An off-centre donor in a parabolic dot

The confinement has ω_x = 2, ω_y = 2 and ω_z = 2. In effective atomic units and without spin, H = ½p² + 2x² + 2y² + 2(z − 3)² − 1/r. Enclose E, the lowest level with L_z = m = 2, in the 3D continuum.

Bounds, including intermediate ones, are rounded outwards (lower ones down, upper ones up). Gaps and percentages come from the printed numbers.

Expanded, H = H₀ − 1/r with H₀ = ½p² + 2ρ² + 2z² − 12z + 18, where ρ² = x² + y². Its transverse frequency is 2. Its spectrum in the sector starts at E₀ = 3·2 + 0.5·2 = 7.

Dropping the harmonic terms leaves the Coulomb level n = 3, so E ≥ −1/18. The tangent 2ρ² ≥ 3.9191 − 1.92/ρ² turns |m| = 2 into 0.4 and n into 1.4, so dropping the well in z, E ≥ 3.6639. Giving 0.06p² to the attraction puts its level n = 3 at −(1/18)/0.12. Then H₀ − 0.06p² starts at 7·√0.88 ≥ 6.5665. Together, E ≥ 6.1035. From above, the trial function r² e^(−λr) with nℓ = 3d has ⟨H⟩ = 0.5λ² − (1/3)λ + 18 + 28/λ², and λ = 2.8 gives E ≤ 24.5581.

To prove E ≥ ε, show that H − ε has no negative eigenvalue. For a share t of the kinetic energy, write H − ε = [t(p² + λ²)/2 − 1/r] + W. The bracket is diagonal in the Sturmians, which are Coulomb functions with the common exponent λ and ⟨1/r⟩ = 1. Its entries are tλn − 1, with n = radial nodes + ℓ + 1, so only the first few are negative. If W ≥ 0, then W ≥ WP(PWP)⁻¹PW for any projector P (Aronszajn), and with P on a few Sturmians that leaves a finite matrix. For one function φ, with w = ⟨s, Wφ⟩ on each Sturmian s, the determinant changes sign, so that one negative eigenvalue is lifted, if ⟨φ, Wφ⟩ + Σw²/(tλn − 1) < 0. Sturmians left out of a table have w = 0.

Take t = 0.088, λ = 3 and ε = 6.28. Then H₀ − 0.044p² starts at 7·√0.912 ≥ 6.6849. That is at least ε + tλ²/2 = 6.676, so W ≥ 0. For the single Sturmian φ with nℓ = 3d,
  Wφ = [8.208/r + 7.22 + 2ρ² + 2z² − 12z]φ.
The table has each operator's element between s and φ at λ = 1. By scaling, w is their sum with the weights 7.22/3 ≈ 2.4067, 2/3³ ≈ 0.074074, 2/3³ ≈ 0.074074 and −12/3² ≈ −1.3333, plus 8.208 for s = φ.
s (nℓ) | overlap | ρ² | z² | z | w | tλn − 1 | w²/(tλn − 1)
3d | 3 | 36 | 6 | 0 | 18.54 | −0.208 | −1653
4d | −√6/2 | −18√6 | −3√6 | 0 | −6.758 | 0.056 | 815.5
4f | 0 | 0 | 0 | 2√6 | −6.532 | 0.056 | 761.9
5d | 0 | 36√21/7 | 6√21/7 | 0 | 2.037 | 0.32 | 12.97
5f | 0 | 0 | 0 | −√3 | 2.309 | 0.32 | 16.66
5g | 0 | −30√7/7 | 30√7/7 | 0 | 0 | 0.32 | 0
6d | 0 | −9√14/7 | −3√14/14 | 0 | −0.4157 | 0.584 | 0.2959
6g | 0 | 3√70/7 | −3√70/7 | 0 | 0 | 0.584 | 0
The last column and ⟨φ, Wφ⟩ = 18.54 add up to −27 < 0. That lifts the bracket's only negative entry, so E ≥ 6.28.

Now P takes all Sturmians with n ≤ N. The upper bound is Rayleigh–Ritz's in the same shells, with its own λ, and both are checked in interval arithmetic.
N | functions | λ | t | lower | upper | gap/binding | seconds, given λ
3 | 1 | 3 | 0.088 | 6.2 | 25 | 59 | 0.01
4 | 3 | 3 | 0.072 | 6.4 | 19 | 40 | 0.01
5 | 6 | 3 | 0.061 | 6.50 | 14.9 | 27 | 0.01
7 | 15 | 3 | 0.049 | 6.60 | 10.4 | 12 | 0.01
9 | 28 | 4 | 0.03 | 6.65 | 8.3 | 5.2 | 0.01
12 | 55 | 4 | 0.0279 | 6.678 | 7.01 | 1.0 | 0.02
16 | 105 | 5 | 0.0198 | 6.6828 | 6.704 | 0.067 | 0.08
22 | 210 | 5 | 0.01978 | 6.683174 | 6.683283 | 3.4e-4 | 0.2
30 | 406 | 5 | 0.01977 | 6.6832144 | 6.68321905 | 1.5e-5 | 1
38 | 666 | 8 | 0.0089 | 6.68321903165 | 6.68321903186 | 6.6e-10 | 1
The binding energy obeys 0.31678096814 ≤ E₀ − E ≤ 0.31678096835, and relative gaps use its lower end. The earlier lower bounds fall short of the best upper one by 2130% (free atom), 953% (tangent), 183% (shared kinetic energy) and 127% (one-function projection). For a host like GaN (mass 0.22, permittivity 9.5) the energy unit is 66.3 meV, so this level lies about 21.0 meV below E₀.

Keeping only the lowest angular momenta, at N = 22 and the same λ, with t searched afresh:
max ℓ | its weight in ψ at N = 38 (uncertified) | lower | upper
2 | 0.0075 | 6.1 | 25
3 | 0.0369 | 6.3 | 19
4 | 0.0899 | 6.45 | 14.5
5 | 0.1461 | 6.51 | 11.8
6 | 0.1785 | 6.58 | 10.0

The best Ritz function's moments (uncertified), with the first trial's in brackets, are ⟨1/r⟩ ≈ 0.318 (0.933), ⟨ρ²⟩ ≈ 1.49 (1.53), ⟨z²⟩ ≈ 9.11 (0.255) and ⟨z⟩ ≈ 2.98 (0).

Other levels, bounded the same way:
sector | level | lower | upper | level − E ≥ | ≤
m = 0 | 1 | 2.66501 | 2.66502 | −4.01821 | −4.01819
m = 1 | 1 | 4.67452 | 4.67454 | −2.00870 | −2.00867

Varying the offset, which leaves E₀ the same:
offset | binding at least | at most
0.3 | 0.84615 | 0.84616
1.8 | 0.48547 | 0.48548
3 | 0.31678 | 0.31679
3.9 | 0.24864 | 0.24870